Sums of squares for the gap of a 5-state chain with a matrix-product ground state

On an infinite chain with the states |0⟩, |1⟩, |2⟩, |3⟩, |4⟩, Ω has amplitudes ⋯A(s₁)A(s₂)⋯, where
A(0) = [[0,0,1], [−1,0,0], [0,−1,0]]
A(1) = [[0,2,0], [0,0,1], [1,0,0]]
A(2) = [[0,1,0], [0,0,2], [−1,0,0]]
A(3) = [[1,0,0], [0,1,0], [0,0,1]]
A(4) = [[0,0,1], [1,0,0], [0,2,0]]
In H = Σhᵢ, each h = 3P₁ + 3P₂ + P₃ acts on 2 adjacent sites. The P's project on the spans of these vectors:
P₁: |13⟩ − |31⟩; |23⟩ − |32⟩; |13⟩ − |23⟩ + |40⟩; 2|00⟩ + |04⟩ − |13⟩ − |31⟩ + |32⟩ + |40⟩ + 2|44⟩; 3|00⟩ + 2|13⟩ + |23⟩ + |31⟩ + |32⟩ − |40⟩ − 3|44⟩
P₂: |02⟩ + |20⟩ + |33⟩ + |41⟩; |01⟩ − |02⟩ + |10⟩ + |20⟩ + |24⟩; |02⟩ − |10⟩ + |33⟩ − |41⟩ + |42⟩; |02⟩ − |10⟩ + |14⟩ + |20⟩ − |33⟩ + |42⟩; |01⟩ + |02⟩ + |10⟩ − 2|20⟩; 2|10⟩ + |14⟩ + |33⟩ − |42⟩
P₃: |03⟩ − |30⟩; |34⟩ − |43⟩; |11⟩ − |12⟩ + |22⟩; 2|03⟩ − |11⟩ − |12⟩ + |30⟩ + 2|34⟩ + |43⟩; 3|03⟩ + 3|11⟩ − |21⟩ − 4|22⟩ + 3|30⟩ − 2|34⟩ − |43⟩
Bound the bulk gap Δ.

All bounds are rounded outwards (lower ones down, upper ones up). The percentage width comes from the printed bounds, as does the percentage after “at least”, which is rounded down.

The entries of A(s₁)A(s₂) give the 2-site states that occur in Ω:
(1,1): |01⟩ − |02⟩ − 2|10⟩ + 2|14⟩ − |20⟩ + |24⟩ + |33⟩ + |41⟩ − |42⟩
(1,2): −|00⟩ + 2|04⟩ + 2|13⟩ + |23⟩ + 2|31⟩ + |32⟩ − |40⟩ + 2|44⟩
(1,3): |03⟩ + 2|11⟩ + 4|12⟩ + |21⟩ + 2|22⟩ + |30⟩ + |34⟩ + |43⟩
(2,1): −|03⟩ + |11⟩ − |12⟩ + 2|21⟩ − 2|22⟩ − |30⟩ + |34⟩ + |43⟩
(2,2): −2|01⟩ − |02⟩ − |10⟩ + 2|14⟩ − 2|20⟩ + 4|24⟩ + |33⟩ + 2|41⟩ + |42⟩
(2,3): −|00⟩ − |04⟩ + |13⟩ + 2|23⟩ + |31⟩ + 2|32⟩ + |40⟩ + |44⟩
(3,1): |00⟩ − |04⟩ + |13⟩ − |23⟩ + |31⟩ − |32⟩ − 2|40⟩ + 2|44⟩
(3,2): −|03⟩ + 2|11⟩ + |12⟩ − 2|21⟩ − |22⟩ − |30⟩ + 2|34⟩ + 2|43⟩
(3,3): −|01⟩ − 2|02⟩ + |10⟩ + |14⟩ − |20⟩ − |24⟩ + |33⟩ + 2|41⟩ + 4|42⟩
They span 9 of 25 dimensions. Products of length 2 span all 3×3 matrices and 3 sites have exactly 9 zero-energy states. So on any longer stretch those differ only by their end indices, and Ω is the infinite chain's only one.

The transfer map E(X) = ΣA(s)XA(s)ᵀ is [[1,5,2], [2,1,5], [2,5,1]] on X₁₁,X₂₂,X₃₃ and [[1,4,0], [3,1,−1], [1,1,1]] on X₁₂,X₂₃,X₃₁ (likewise transposed). From (x + 4)(x + 1)(x − 8)(x³ − 3x² − 8x + 14)² = 0 its top eigenvalue is λ = 8, with left eigenvector L = diag(8, 15, 13) and right R = diag(1, 1, 1). The next in modulus is 4.12, so the correlation length is 1.51.

One site has density matrix [[12,0,0,0,−11], [0,20,11,0,0], [0,11,27,0,0], [0,0,0,12,0], [−11,0,0,0,25]]/96. A single mode Σₓe^(ikx)(Oₓ − ⟨O⟩)Ω is orthogonal to Ω, so Δ is at most its energy f/S, where f and S are the Fourier sums over all x of ⟨O₀†HOₓ⟩ and of the connected Cₓ = ⟨O₀†Oₓ⟩. Cₓ and S come from unrounded values. The 9 best distinct bounds from the |s⟩⟨t|, with k the best multiple of π/2 or π/3 for each O:
O | ⟨O⟩ | C₀, C₁, C₂ | f | k | S | Δ ≤
|1⟩⟨3| | 0 | 1/8, 5/192, 119/9216 | 0.2958 − 0.01018 cos k | 0 | 0.2304 | 1.24
|1⟩⟨4| | 0 | 25/96, 17/384, 55/4608 | 0.498 − 0.0662 cos k | 0 | 311/810 | 1.13
|2⟩⟨0| | 0 | 1/8, 1/36, 41/9216 | 0.226 − 0.00793 cos k | 0 | 209/1080 | 1.13
|2⟩⟨1| | 11/96 | 0.195, −217/9216, 17/9216 | 0.395 − 0.0305 cos k | π | 0.244 | 1.75
|2⟩⟨2| | 9/32 | 207/1024, −103/3072, 103/6144 | 0.481 − 0.0563 cos k | π | 0.336 | 1.60
|2⟩⟨3| | 0 | 1/8, 9/256, 113/9216 | 0.223 + 0.0291 cos k | 0 | 637/2592 | 1.03
|2⟩⟨4| | 0 | 25/96, 0, 83/9216 | 0.463 − 0.0416 cos k | 0 | 0.277 | 1.53
|4⟩⟨1| | 0 | 5/24, 17/384, 55/4608 | 0.485 + 0.0489 cos k | 0 | 0.332 | 1.61
|4⟩⟨3| | 0 | 1/8, 25/768, 0.0147 | 0.301 + 0.0778 cos k | 0 | 91/360 | 1.50
Optimizing a plane wave of one tensor B that replaces the A's on 1, 2, 3 sites (36, 180, 900 parameters, 9 s) gives Δ ≤ 0.215, 0.173, 0.169 at k = 0.

Lower bounds. Let εₘ be the least nonzero level of m consecutive terms with open ends. Terms more than 1 apart commute, so their products are ≥ 0, and ‖h‖ ≤ 3. Squaring the block and adding its translates, as Knabe did, then gives Δ ≥ (mεₘ − 3)/(m − 1), which no length below makes positive. More flexibly, a semidefinite program makes Σᵢⱼhᵢhⱼ/(m − |i − j|) − γΣhᵢ/m + Y⊗1 − 1⊗Y ≥ 0 on the block, where Y acts on the excited states of m − 1 terms, within each class of strings that they connect. Over all translates Y cancels and only distant products are missing, so H² ≥ γH and Δ ≥ γ.
m | largest matrix | εₘ ≥ | unknowns in Y | γ | seconds
2 | 42 | 0.1432 | 51 | fails (≈ −1.3) | 0.04
3 | 209 | 0.1907 | 2301 | 0.0251 | 6

What mattered at m = 3. Each version of that inequality is limited by a worst block state (uncertified), whose products at distance 0, 1, … add up to about the best γ, in units of its energy. With Y = 0 it has 44, 51, 5% of its energy on successive terms, whereas Y forces equal shares.
version | % of its energy in the leading parts of h | products by distance | γ
Y = 0 | P₂: 58, P₁: 28, P₃: 14 | 2.721, −3.774, 0.153 | none
no products beyond distance 1 | P₂: 58, P₃: 23, P₁: 19 | 2.548, −3.181 | none
full | P₂: 49, P₃: 31, P₁: 20 | 2.3830, −2.5536, 0.1958 | 0.0251
The best trial state puts 19, 52, 29% of its energy in P₁, P₂, P₃.

So 0.0251 ≤ Δ ≤ 0.169, a width of 85% of the upper bound. The level ε₃ exceeds Δ by at least 12%. A ring of 6 sites has gap 0.164 (uncertified).